Bounding H² instead of H: six Pauli strings on five qubits

Each site has a spin ½ with Pauli matrices X, Y, Z, and a string is a product of these. Enclose the lowest eigenvalue E₀ of
  (a) H = −2Y₁Z₄ − 3X₁Y₄ − Z₂Z₄ − 3X₃Z₄ + 3Z₃X₅ + 3X₄Z₅
  (b) H = −3Y₁Z₄ − 4X₁Y₄ − 2Z₂Z₄ − 2X₃Z₄ + 2Z₃X₅ + X₄Z₅
  (c) H = Y₁Z₄ + X₁Y₄ + Z₂Z₄ − X₃Z₄ − Z₃X₅ − 2X₄Z₅

Bounds are rounded outwards (lower ones down, upper ones up). Percentages come from the rounded numbers as printed.

(a) A sum Σ aP of mutually anticommuting strings squares to Σ a², so it is at least −√(Σ a²). Splitting the terms into such groups,
  −Z₂Z₄ − 3X₁Y₄ ≥ −√(1 + 9) = −√10
  −3X₃Z₄ + 3Z₃X₅ + 3X₄Z₅ ≥ −√(9 + 9 + 9) = −3√3
  −2Y₁Z₄ ≥ −2
and E₀ ≥ −2 − 3√3 − √10 ≥ −10.3585.

In H², only commuting pairs leave cross terms:
  2(−2Y₁Z₄)(−3X₁Y₄) = −12Z₁X₄
  2(−2Y₁Z₄)(−Z₂Z₄) = 4Y₁Z₂
  2(−2Y₁Z₄)(−3X₃Z₄) = 12Y₁X₃
  2(−2Y₁Z₄)(3Z₃X₅) = −12Y₁Z₃Z₄X₅
  2(−3X₁Y₄)(3Z₃X₅) = −18X₁Z₃Y₄X₅
  2(−Z₂Z₄)(−3X₃Z₄) = 6Z₂X₃
  2(−Z₂Z₄)(3Z₃X₅) = −6Z₂Z₃Z₄X₅
So H² = 41 − 12Z₁X₄ + 4Y₁Z₂ + 12Y₁X₃ − 12Y₁Z₃Z₄X₅ − 18X₁Z₃Y₄X₅ + 6Z₂X₃ − 6Z₂Z₃Z₄X₅.

Grouping again,
  4Y₁Z₂ − 12Z₁X₄ ≤ √(16 + 144) = 4√10
  12Y₁X₃ − 12Y₁Z₃Z₄X₅ ≤ √(144 + 144) = 12√2
  6Z₂X₃ − 6Z₂Z₃Z₄X₅ − 18X₁Z₃Y₄X₅ ≤ √(36 + 36 + 324) = 6√11
Thus H² ≤ 41 + 12√2 + 4√10 + 6√11 and E₀ ≥ −9.5142.

For an upper bound, start from the uniform mixture with Y₁Z₄ = X₁Y₄ = 1, Z₃X₅ = −1. With c = cos θ and s = sin θ, U = exp(iθG/2) has U†PU = cP + i·sPG if P anticommutes with G. Apply U in turn for
  G = Y₃Z₄X₅, c₁ = 15/17, s₁ = 8/17
  G = Y₁Y₄Z₅, c₂ = 24/25, s₂ = 7/25
  G = X₁Z₂X₄, c₃ = 40/41, s₃ = −9/41
Only products of the fixed strings have nonzero means in the starting state, so ⟨Y₁Z₄⟩ = c₂ = 24/25, ⟨X₁Y₄⟩ = c₁c₂c₃ = 576/697, ⟨Z₂Z₄⟩ = −c₁c₂s₃ = 648/3485, ⟨X₃Z₄⟩ = s₁c₂c₃ = 1536/3485, ⟨Z₃X₅⟩ = −c₁c₂ = −72/85, ⟨X₄Z₅⟩ = −s₂ = −7/25. This gives ⟨H⟩ = −2·(24/25) − 3·(576/697) − 648/3485 − 3·(1536/3485) + 3·(−72/85) + 3·(−7/25) ≤ −9.2885.

Hence −9.5142 ≤ E₀ ≤ −9.2885, a gap of 2.4% of the trial energy's depth below the spectrum's mean (at 0). Numerically (uncertified) E₀ ≈ −9.4119, so the upper bound has 55% of the slack.

(b) Grouping the terms,
  −2Z₂Z₄ − 4X₁Y₄ + X₄Z₅ ≥ −√(4 + 16 + 1) = −√21
  −2X₃Z₄ + 2Z₃X₅ ≥ −√(4 + 4) = −2√2
  −3Y₁Z₄ ≥ −3
and E₀ ≥ −3 − 2√2 − √21 ≥ −10.4111.

The cross terms are
  2(−3Y₁Z₄)(−4X₁Y₄) = −24Z₁X₄
  2(−3Y₁Z₄)(−2Z₂Z₄) = 12Y₁Z₂
  2(−3Y₁Z₄)(−2X₃Z₄) = 12Y₁X₃
  2(−3Y₁Z₄)(2Z₃X₅) = −12Y₁Z₃Z₄X₅
  2(−4X₁Y₄)(2Z₃X₅) = −16X₁Z₃Y₄X₅
  2(−2Z₂Z₄)(−2X₃Z₄) = 8Z₂X₃
  2(−2Z₂Z₄)(2Z₃X₅) = −8Z₂Z₃Z₄X₅
So H² = 38 − 24Z₁X₄ + 12Y₁Z₂ + 12Y₁X₃ − 12Y₁Z₃Z₄X₅ − 16X₁Z₃Y₄X₅ + 8Z₂X₃ − 8Z₂Z₃Z₄X₅.

Grouping again,
  12Y₁Z₂ − 16X₁Z₃Y₄X₅ ≤ √(144 + 256) = 20
  12Y₁X₃ − 24Z₁X₄ − 8Z₂Z₃Z₄X₅ ≤ √(144 + 576 + 64) = 28
  8Z₂X₃ − 12Y₁Z₃Z₄X₅ ≤ √(64 + 144) = 4√13
Thus H² ≤ 86 + 4√13 and E₀ ≥ −10.0211.

For an upper bound, take these blocks side by side (unnormalized, with Z = 1 on ↑):
  7|↑↑↑⟩ − 4|↑↑↓⟩ + 2|↑↓↑⟩ + 7i|↓↑↑⟩ + 4i|↓↑↓⟩ + 2i|↓↓↑⟩ on sites 1, 3 and 4, with ⟨Z₃⟩ = 61/69, ⟨X₄⟩ = 0, ⟨Z₄⟩ = 37/69, ⟨X₁Y₄⟩ = 56/69, ⟨Y₁Z₄⟩ = 1, ⟨X₃Z₄⟩ = 28/69
  |↑⟩ on site 2, with ⟨Z₂⟩ = 1
  |↑⟩ − |↓⟩ on site 5, with ⟨X₅⟩ = −1, ⟨Z₅⟩ = 0
A term's mean is the product of its parts' means in the blocks. This gives ⟨H⟩ = −3 − 4·(56/69) − 2·(37/69) − 2·(28/69) + 2·(61/69)·(−1) = −683/69 ≤ −9.8985.

Hence −10.0211 ≤ E₀ ≤ −9.8985, a gap of 1.2% of the trial energy's depth below the spectrum's mean (at 0). Numerically E₀ ≈ −9.9494, so the lower bound has 58% of the slack.

(c) Grouping the terms,
  Z₂Z₄ + X₁Y₄ ≥ −√(1 + 1) = −√2
  −X₃Z₄ − Z₃X₅ − 2X₄Z₅ ≥ −√(1 + 1 + 4) = −√6
  Y₁Z₄ ≥ −1
and E₀ ≥ −1 − √2 − √6 ≥ −4.8638.

The cross terms are
  2(Y₁Z₄)(X₁Y₄) = −2Z₁X₄
  2(Y₁Z₄)(Z₂Z₄) = 2Y₁Z₂
  2(Y₁Z₄)(−X₃Z₄) = −2Y₁X₃
  2(Y₁Z₄)(−Z₃X₅) = −2Y₁Z₃Z₄X₅
  2(X₁Y₄)(−Z₃X₅) = −2X₁Z₃Y₄X₅
  2(Z₂Z₄)(−X₃Z₄) = −2Z₂X₃
  2(Z₂Z₄)(−Z₃X₅) = −2Z₂Z₃Z₄X₅
So H² = 9 − 2Z₁X₄ + 2Y₁Z₂ − 2Y₁X₃ − 2Y₁Z₃Z₄X₅ − 2X₁Z₃Y₄X₅ − 2Z₂X₃ − 2Z₂Z₃Z₄X₅.

Grouping again,
  2Y₁Z₂ − 2Z₁X₄ ≤ √(4 + 4) = 2√2
  −2Y₁X₃ − 2Y₁Z₃Z₄X₅ ≤ √(4 + 4) = 2√2
  −2Z₂X₃ − 2Z₂Z₃Z₄X₅ − 2X₁Z₃Y₄X₅ ≤ √(4 + 4 + 4) = 2√3
Thus H² ≤ 9 + 4√2 + 2√3 and E₀ ≥ −4.2569.

For an upper bound, take these blocks side by side:
  −i|↑↑↓⟩ − 2i|↑↓↑⟩ + 2i|↑↓↓⟩ + |↓↑↑⟩ + 2|↓↓↑⟩ − 2|↓↓↓⟩ on sites 1, 4 and 5, with ⟨Z₄⟩ = −7/9, ⟨X₅⟩ = ⟨Y₁Z₄⟩ = −8/9, ⟨X₁Y₄⟩ = −4/9, ⟨X₄Z₅⟩ = 4/9
  |↑⟩ on site 2, with ⟨Z₂⟩ = 1
  |↑⟩ − 3|↓⟩ on site 3, with ⟨X₃⟩ = −3/5, ⟨Z₃⟩ = −4/5
This gives ⟨H⟩ = −8/9 − 4/9 − 7/9 − (−3/5)·(−7/9) − (−4/5)·(−8/9) − 2·(4/9) = −188/45 ≤ −4.1777.

Hence −4.2569 ≤ E₀ ≤ −4.1777, a gap of 1.9% of the trial energy's depth below the spectrum's mean (at 0). Numerically E₀ ≈ −4.2342, so the upper bound has 71% of the slack.